A lower bound worked in full for arsabenzene (C₅H₅As), (4e, 4o)

The model geometry is planar C2v, with these bond lengths in Å: C1–C2, C1–C5 1.39; C2–C3, C4–C5 1.38; C3–As, C4–As 1.85; C1–H1 1.08; C2–H2, C5–H5 1.08; C3–H3, C4–H4 1.09. Angles: C5–C1–C2 124°, C3–C2–C1 124°, H2–C2–C1 117°, H3–C3–C2 117°. H is the Coulomb Hamiltonian of 4 electrons in the 4 natural orbitals of a ¹A₁ CASSCF/def2-SVP solution, with 32 inner orbitals (17 a₁, 1 a₂, 4 b₁, 10 b₂) kept full.

Orbitals (C2v labels; main atomic weights):
1 (a₂): π(C2–C3, C4–C5); C3/C4 2p 51%, C2/C5 2p 48%
2 (b₁): π(C–As); As 4p 50%, C3/C4 2p 33%
3 (b₁): π*(C–As); As 4p 45%, C3/C4 2p 37%
4 (a₂): π*(C2–C3, C4–C5); C2/C5 2p 51%, C3/C4 2p 47%

With E_pq = Σ_σ a†_pσ a_qσ, and leaving out the constant energy of the nuclei and inner orbitals, H = Σ h_pq E_pq + ½ Σ (pq|rs)(E_pq E_rs − δ_qr E_ps). The integrals below, rounded to whole millihartrees (mEh), define this finite model, whose lower bounds say nothing about the continuum. Those not related to them by permutation symmetry are zero.
h₁₁ = −1137, h₂₂ = −1076, h₃₃ = −885, h₄₄ = −859, h₁₄ = −36, h₂₃ = 24
(11|11) = 313, (22|22) = 291, (33|33) = 292, (44|44) = 317, (11|22) = 251, (11|33) = 260, (11|44) = 310, (22|33) = 286, (22|44) = 254, (33|44) = 261
(12|12) = 32, (13|13) = 50, (14|14) = 73, (23|23) = 68, (24|24) = 45, (34|34) = 33
(11|23) = −41, (12|13) = −35, (12|24) = 33, (12|34) = −29, (13|24) = −42, (13|34) = 35, (14|22) = 34, (14|23) = 3, (14|33) = 35, (14|44) = −1, (22|23) = 21, (23|33) = 13, (23|44) = −40, (24|34) = −33

Enclose its lowest singlet energy E by a trial state and a certificate short enough to check.

Energy bounds are rounded outwards (lower ones down, upper ones up), and floors on eigenvalues and the certificate's constant are rounded down. Gaps come from the printed energies.

The determinant Φ with occupations |2200⟩ has E₀ = 2h₁₁ + 2h₂₂ + (11|11) + (22|22) + 4(11|22) − 2(12|12) = −2882. These orthogonal functions have its spin:
E₃₁E₄₂Φ, with squared norm 4 and coupling to Φ 4(13|24) − 2(14|23) = −174
E₃₂²Φ/2, with coupling to Φ (23|23) = 68, lies −2h₂₂ + 2h₃₃ − (22|22) + (33|33) − 4(11|22) + 4(11|33) + 2(12|12) − 2(13|13) = 383 above it
E₄₁²Φ/2, with coupling to Φ (14|14) = 73
E₃₁²Φ/2, with coupling to Φ (13|13) = 50
E₃₁²E₄₂²Φ/4, with coupling to Φ 0
On Φ and these, H − E₀ has the lower triangle [0; −174, 2156; 68, 52, 383; 73, 52, 0, 546; 50, −110, 32, 33, 551; 0, −174, 73, 68, 45, 981]. The coefficients 1, 0.08, −0.17, −0.13, −0.06, 0.04 give E ≤ −2882 − 41.5943/1.0766 ≤ −2920.63. Full CI, which is numerically exact, gives E ≤ −2922.961, so the correlation energy E₀ − E is 40.961 mEh.

On 4 electrons, H is a sum over pairs of K = (h + h′)/3 + v, where h and h′ act on the pair's two electrons and v is their repulsion. A singlet has on average 3 singlet and 3 triplet pairs. Each costs at least K's lowest eigenvalue for its spin (the D condition). The normalized pair 11 has 2×(−1137)/3 + 313 = −445.0, and 12 has (−1137 − 1076)/3 + 251 ± 32. Here are K's blocks, as rounded lower triangles, each with a floor on its eigenvalues that was proved by exact elimination.
Singlet 11, 14, 22, 23, 33, 44: [−445.0; −17.0, −282.3; 32.0, 46.7, −426.3; −49.5, −71.0, 41.0, −299.7; 50.0, 49.5, 68.0, 29.7, −298.0; 73.0, −18.4, 45.0, −46.7, 33.0, −255.7] ≥ −511.6
Singlet 12, 13, 24, 34: [−454.7; −68.0, −364.0; 55.0, −26.0, −346.0; −39.0, 58.0, −65.0, −287.3] ≥ −500.6
Triplet 12, 13, 24, 34: [−518.7; 2.0, −464.0; 11.0, −32.0, −436.0; −45.0, 12.0, 1.0, −353.3] ≥ −532.7
Triplet 14, 23: [−428.3; 13.0, −435.7] ≥ −445.6
So E ≥ −3×511.6 − 3×532.7 = −3132.9, a gap of 513% of the correlation energy.

Holes give the Q condition. The full shell has the Fock elements F₁₁ = −1137 + 313 + 2×251 − 32 + 2×260 − 50 + 2×310 − 73 = 663, F₂₂ = −1076 + 291 + 2×251 − 32 + 2×286 − 68 + 2×254 − 45 = 652, F₃₃ = −885 + 292 + 2×260 − 50 + 2×286 − 68 + 2×261 − 33 = 870, F₄₄ = −859 + 317 + 2×310 − 73 + 2×254 − 45 + 2×261 − 33 = 957, F₁₄ = 33 and F₂₃ = −36, and the energy tr(h + F) = −815. Its 4 holes have −F for h and the same repulsion, and form 3 singlet and 3 triplet pairs.
Singlet 11, 14, 22, 23, 33, 44: [−129.0; −15.6, −157.0; 32.0, 46.7, −143.7; −49.5, −71.0, 46.7, −153.3; 50.0, 49.5, 68.0, 35.4, −288.0; 73.0, −17.0, 45.0, −46.7, 33.0, −321.0] ≥ −379.2
Singlet 12, 13, 24, 34: [−155.3; −64.0, −201.0; 56.0, −26.0, −237.3; −39.0, 59.0, −61.0, −315.0] ≥ −359.5
Triplet 12, 13, 24, 34: [−219.3; 6.0, −301.0; 10.0, −32.0, −327.3; −45.0, 11.0, 5.0, −381.0] ≥ −396.5
Triplet 14, 23: [−303.0; 13.0, −289.3] ≥ −310.9
So E ≥ −815 − 3×379.2 − 3×396.5 = −3142.1, a gap of 535%.

Subtracting squares first does better. Let γ_pq = ⟨E_pq⟩ and Γ_pq,rs = Σ_στ ⟨a†_pσ a†_qτ a_sτ a_rσ⟩ = Γ_qp,sr = Γ_rs,pq in a real state, so that ⟨H⟩ = Σ h_pq γ_pq + ½ Σ (pr|qs) Γ_pq,rs. ‖B‖² is ⟨B†B⟩ summed over any spin components, P†_pq = a†_p↑a†_q↓ + a†_q↑a†_p↓ (one term if p = q), and σ_pq = a†_p σ a_q with Pauli's matrices.
s₁ = ‖P†₁₁ + 0.92P†₂₂ + 0.23P†₃₃ + 0.19P†₄₄‖² = 1.9354 − γ₁₁ − 0.8464γ₂₂ − 0.0529γ₃₃ − 0.0361γ₄₄ + 0.5Γ₁₁,₁₁ + 0.4232Γ₂₂,₂₂ + 0.02645Γ₃₃,₃₃ + 0.01805Γ₄₄,₄₄ + 0.92Γ₁₁,₂₂ + 0.23Γ₁₁,₃₃ + 0.19Γ₁₁,₄₄ + 0.2116Γ₂₂,₃₃ + 0.1748Γ₂₂,₄₄ + 0.0437Γ₃₃,₄₄
s₂ = ‖P†₁₂ − 0.62P†₁₃ + 0.61P†₂₄ − 0.09P†₃₄‖² = 3.5292 − 1.3844γ₁₁ − 1.3721γ₂₂ − 0.3925γ₃₃ − 0.3802γ₄₄ − 1.3316γ₁₄ + 1.3498γ₂₃ + Γ₁₂,₁₂ + Γ₁₂,₂₁ + 0.3844Γ₁₃,₁₃ + 0.3844Γ₁₃,₃₁ + 0.3721Γ₂₄,₂₄ + 0.3721Γ₂₄,₄₂ + 0.0081Γ₃₄,₃₄ + 0.0081Γ₃₄,₄₃ − 1.24Γ₁₂,₁₃ + 1.22Γ₁₂,₂₄ − 1.24Γ₁₂,₃₁ − 0.18Γ₁₂,₃₄ + 1.22Γ₁₂,₄₂ − 0.18Γ₁₂,₄₃ − 0.7564Γ₁₃,₂₄ + 0.1116Γ₁₃,₃₄ − 0.7564Γ₁₃,₄₂ + 0.1116Γ₁₃,₄₃ − 0.1098Γ₂₄,₃₄ − 0.1098Γ₂₄,₄₃
s₃ = ‖σ₁₂ + 0.87σ₃₄ + 0.51σ₄₃ + 0.39σ₂₁‖² = 0.4563γ₁₁ + 3γ₂₂ + 0.7803γ₃₃ + 2.2707γ₄₄ − 2.3042Γ₁₂,₁₂ − 1.1521Γ₁₂,₂₁ − 2.034Γ₃₄,₃₄ − 1.017Γ₃₄,₄₃ − 2.34Γ₁₁,₂₂ − 1.6986Γ₁₃,₂₄ − 3.3972Γ₁₃,₄₂ − 2.1378Γ₁₄,₂₃ − 4.2756Γ₁₄,₃₂ − 2.6622Γ₃₃,₄₄
s₄ = ‖E₁₄ + 0.81E₂₃ + 0.24E₃₂ + 0.23E₄₁‖² = 0.0529γ₁₁ + 0.0576γ₂₂ + 0.6561γ₃₃ + γ₄₄ + 1.0529Γ₁₄,₄₁ + 0.7137Γ₂₃,₃₂ + 0.46Γ₁₁,₄₄ + 0.8526Γ₁₂,₄₃ + 1.7304Γ₁₃,₄₂ + 0.3888Γ₂₂,₃₃
s₅ = ‖E₂₄ − 0.97E₁₃ − 0.29E₃₁ + 0.26E₄₂‖² = 0.0841γ₁₁ + 0.0676γ₂₂ + 0.9409γ₃₃ + γ₄₄ + 1.025Γ₁₃,₃₁ + 1.0676Γ₂₄,₄₂ + 0.5626Γ₁₁,₃₃ − 1.0844Γ₁₂,₃₄ − 2.0908Γ₁₄,₃₂ + 0.52Γ₂₂,₄₄
s₆ = ‖P†₂₃ − 0.74P†₁₁ + 0.65P†₂₂ − 0.07P†₄₄‖² = 2.975 − 0.5476γ₁₁ − 1.4225γ₂₂ − γ₃₃ − 0.0049γ₄₄ − 1.3γ₂₃ + 0.2738Γ₁₁,₁₁ + 0.21125Γ₂₂,₂₂ + Γ₂₃,₂₃ + Γ₂₃,₃₂ + 0.00245Γ₄₄,₄₄ − 0.481Γ₁₁,₂₂ − 1.48Γ₁₁,₂₃ + 0.0518Γ₁₁,₄₄ + 1.3Γ₂₂,₂₃ − 0.0455Γ₂₂,₄₄ − 0.14Γ₂₃,₄₄
s₇ = ‖P†₁₄ + 0.8P†₂₂ + 0.14P†₃₃‖² = 2.6596 − γ₁₁ − 0.64γ₂₂ − 0.0196γ₃₃ − γ₄₄ + Γ₁₄,₁₄ + Γ₁₄,₄₁ + 0.32Γ₂₂,₂₂ + 0.0098Γ₃₃,₃₃ + 1.6Γ₁₄,₂₂ + 0.28Γ₁₄,₃₃ + 0.112Γ₂₂,₃₃
s₈ = ‖E₁₂ − 0.71E₄₃ − 0.14E₁₃ + 0.06E₄₂‖² = 1.0036γ₂₂ + 0.5237γ₃₃ − 0.3652γ₂₃ + Γ₁₂,₂₁ + 0.0196Γ₁₃,₃₁ + 0.0036Γ₂₄,₄₂ + 0.5041Γ₃₄,₄₃ + 0.12Γ₁₂,₂₄ − 0.28Γ₁₂,₃₁ − 0.0168Γ₁₂,₃₄ − 1.42Γ₁₃,₂₄ + 0.1988Γ₁₃,₃₄ − 0.0852Γ₂₄,₄₃
s₉ = ‖σ₁₄ − 0.86σ₂₃ + 0.23σ₃₂ − 0.22σ₄₁‖² = 0.1452γ₁₁ + 0.1587γ₂₂ + 2.2188γ₃₃ + 3γ₄₄ − 2.0968Γ₁₄,₁₄ − 1.0484Γ₁₄,₄₁ − 1.585Γ₂₃,₂₃ − 0.7925Γ₂₃,₃₂ + 1.32Γ₁₁,₄₄ − 1.6768Γ₁₂,₃₄ − 0.8384Γ₁₂,₄₃ + 3.6424Γ₁₃,₂₄ + 1.8212Γ₁₃,₄₂ + 1.1868Γ₂₂,₃₃

In ⟨H⟩ − 71.9s₁ − 45s₂ − 7s₃ − 46s₄ − 37s₅ − 44s₆ − 35.4s₇ − 16s₈ − 10.7s₉, these coefficients change:
constant: −1.9354×71.9 − 3.5292×45 − 2.975×44 − 2.6596×35.4 ≥ −523.02
γ₁₁: −1137 + 71.9 + 1.3844×45 − 0.4563×7 − 0.0529×46 − 0.0841×37 + 0.5476×44 + 35.4 − 0.1452×10.7 ≈ −953.6
γ₂₂: −1076 + 0.8464×71.9 + 1.3721×45 − 3×7 − 0.0576×46 − 0.0676×37 + 1.4225×44 + 0.64×35.4 − 1.0036×16 − 0.1587×10.7 ≈ −912.06
γ₃₃: −885 + 0.0529×71.9 + 0.3925×45 − 0.7803×7 − 0.6561×46 − 0.9409×37 + 44 + 0.0196×35.4 − 0.5237×16 − 2.2188×10.7 ≈ −921.42
γ₄₄: −859 + 0.0361×71.9 + 0.3802×45 − 2.2707×7 − 46 − 37 + 0.0049×44 + 35.4 − 3×10.7 ≈ −934.67
γ₁₄: −72 + 1.3316×45 ≈ −12.08
γ₂₃: 48 − 1.3498×45 + 1.3×44 + 0.3652×16 ≈ 50.3
Γ₁₁,₁₁: 156.5 − 0.5×71.9 − 0.2738×44 ≈ 108.5
Γ₁₂,₁₂: 251 − 45 + 2.3042×7 ≈ 222.13
Γ₁₂,₂₁: 32 − 45 + 1.1521×7 − 16 ≈ −20.94
Γ₁₃,₁₃: 260 − 0.3844×45 ≈ 242.7
Γ₁₃,₃₁: 50 − 0.3844×45 − 1.025×37 − 0.0196×16 ≈ −5.54
Γ₁₄,₁₄: 310 − 35.4 + 2.0968×10.7 ≈ 297.04
Γ₁₄,₄₁: 73 − 1.0529×46 − 35.4 + 1.0484×10.7 ≈ 0.38
Γ₂₂,₂₂: 145.5 − 0.4232×71.9 − 0.21125×44 − 0.32×35.4 ≈ 94.45
Γ₂₃,₂₃: 286 − 44 + 1.585×10.7 ≈ 258.96
Γ₂₃,₃₂: 68 − 0.7137×46 − 44 + 0.7925×10.7 ≈ −0.35
Γ₂₄,₂₄: 254 − 0.3721×45 ≈ 237.26
Γ₂₄,₄₂: 45 − 0.3721×45 − 1.0676×37 − 0.0036×16 ≈ −11.3
Γ₃₃,₃₃: 146 − 0.02645×71.9 − 0.0098×35.4 ≈ 143.75
Γ₃₄,₃₄: 261 − 0.0081×45 + 2.034×7 ≈ 274.87
Γ₃₄,₄₃: 33 − 0.0081×45 + 1.017×7 − 0.5041×16 ≈ 31.69
Γ₄₄,₄₄: 158.5 − 0.01805×71.9 − 0.00245×44 ≈ 157.09
Γ₁₁,₂₂: 32 − 0.92×71.9 + 2.34×7 + 0.481×44 ≈ 3.4
Γ₁₁,₂₃: −70 + 1.48×44 = −4.88
Γ₁₁,₃₃: 50 − 0.23×71.9 − 0.5626×37 ≈ 12.65
Γ₁₁,₄₄: 73 − 0.19×71.9 − 0.46×46 − 0.0518×44 − 1.32×10.7 ≈ 21.78
Γ₁₂,₁₃: −82 + 1.24×45 = −26.2
Γ₁₂,₂₄: 66 − 1.22×45 − 0.12×16 = 9.18
Γ₁₂,₃₁: −70 + 1.24×45 + 0.28×16 = −9.72
Γ₁₂,₃₄: −84 + 0.18×45 + 1.0844×37 + 0.0168×16 + 1.6768×10.7 ≈ −17.57
Γ₁₂,₄₂: 68 − 1.22×45 = 13.1
Γ₁₂,₄₃: 6 + 0.18×45 − 0.8526×46 + 0.8384×10.7 ≈ −16.15
Γ₁₃,₂₄: −58 + 0.7564×45 + 1.6986×7 + 1.42×16 − 3.6424×10.7 ≈ −28.33
Γ₁₃,₃₄: 70 − 0.1116×45 − 0.1988×16 ≈ 61.8
Γ₁₃,₄₂: 6 + 0.7564×45 + 3.3972×7 − 1.7304×46 − 1.8212×10.7 ≈ −35.27
Γ₁₃,₄₃: 70 − 0.1116×45 ≈ 64.98
Γ₁₄,₂₂: 66 − 1.6×35.4 = 9.36
Γ₁₄,₂₃: −58 + 2.1378×7 ≈ −43.04
Γ₁₄,₃₂: −84 + 4.2756×7 + 2.0908×37 ≈ 23.29
Γ₁₄,₃₃: 70 − 0.28×35.4 ≈ 60.09
Γ₂₂,₂₃: 42 − 1.3×44 = −15.2
Γ₂₂,₃₃: 68 − 0.2116×71.9 − 0.3888×46 − 0.112×35.4 − 1.1868×10.7 ≈ 18.24
Γ₂₂,₄₄: 45 − 0.1748×71.9 − 0.52×37 + 0.0455×44 ≈ 15.19
Γ₂₃,₄₄: −66 + 0.14×44 = −59.84
Γ₂₄,₃₄: −80 + 0.1098×45 ≈ −75.06
Γ₂₄,₄₃: −66 + 0.1098×45 + 0.0852×16 ≈ −59.7
Γ₃₃,₄₄: 33 − 0.0437×71.9 + 2.6622×7 ≈ 48.49
Sharing each, unrounded, among its equal moments gives new integrals, and a new K.
Singlet 11, 14, 22, 23, 33, 44: [−418.73; −2.85, −332.00; 3.40, 6.62, −419.14; −3.45, −9.87, 1.11, −352.55; 12.65, 42.49, 18.24, 30.24, −326.78; 21.78, −4.26, 15.19, −42.31, 48.49, −308.93] ≥ −423.38
Singlet 12, 13, 24, 34: [−420.69; −9.58, −387.84; 9.13, −31.80, −389.63; −16.86, 61.37, −58.99, −312.13] ≥ −423.35
Triplet 12, 13, 24, 34: [−378.82; 0.14, −376.77; 0.05, 3.47, −367.02; −0.71, 0.42, 0.70, −375.51] ≥ −379.00
Triplet 14, 23: [−332.77; −33.16, −351.85] ≥ −376.82
So E ≥ −523.02 − 3×423.38 − 3×379.00 = −2930.16, a gap of 18%, and with the short trial state −2930.16 ≤ E ≤ −2920.63.

What each square buys, with the weights optimized afresh each time:
square | E ≥ with those up to it | E ≥ with all but it
s₁ | −3101.9 | −3032.1
s₂ | −3056.2 | −2994.7
s₃ | −3029.9 | −2957.1
s₄ | −3018.9 | −2979.7
s₅ | −2984.3 | −2982.1
s₆ | −2975.0 | −2977.5
s₇ | −2949.9 | −2952.6
s₈ | −2939.6 | −2941.9
s₉ | −2929.2 | −2939.6

A semidefinite program over all squares of aa, a†a† and a†a (DQG) certifies −2924.97 (a gap of 4.9%, in 0.03 s). Adding T1 and T2′, the sums of two squares of cubic operators whose three-electron terms cancel, gives −2922.969 (a gap of 0.020%, in 0.09 s).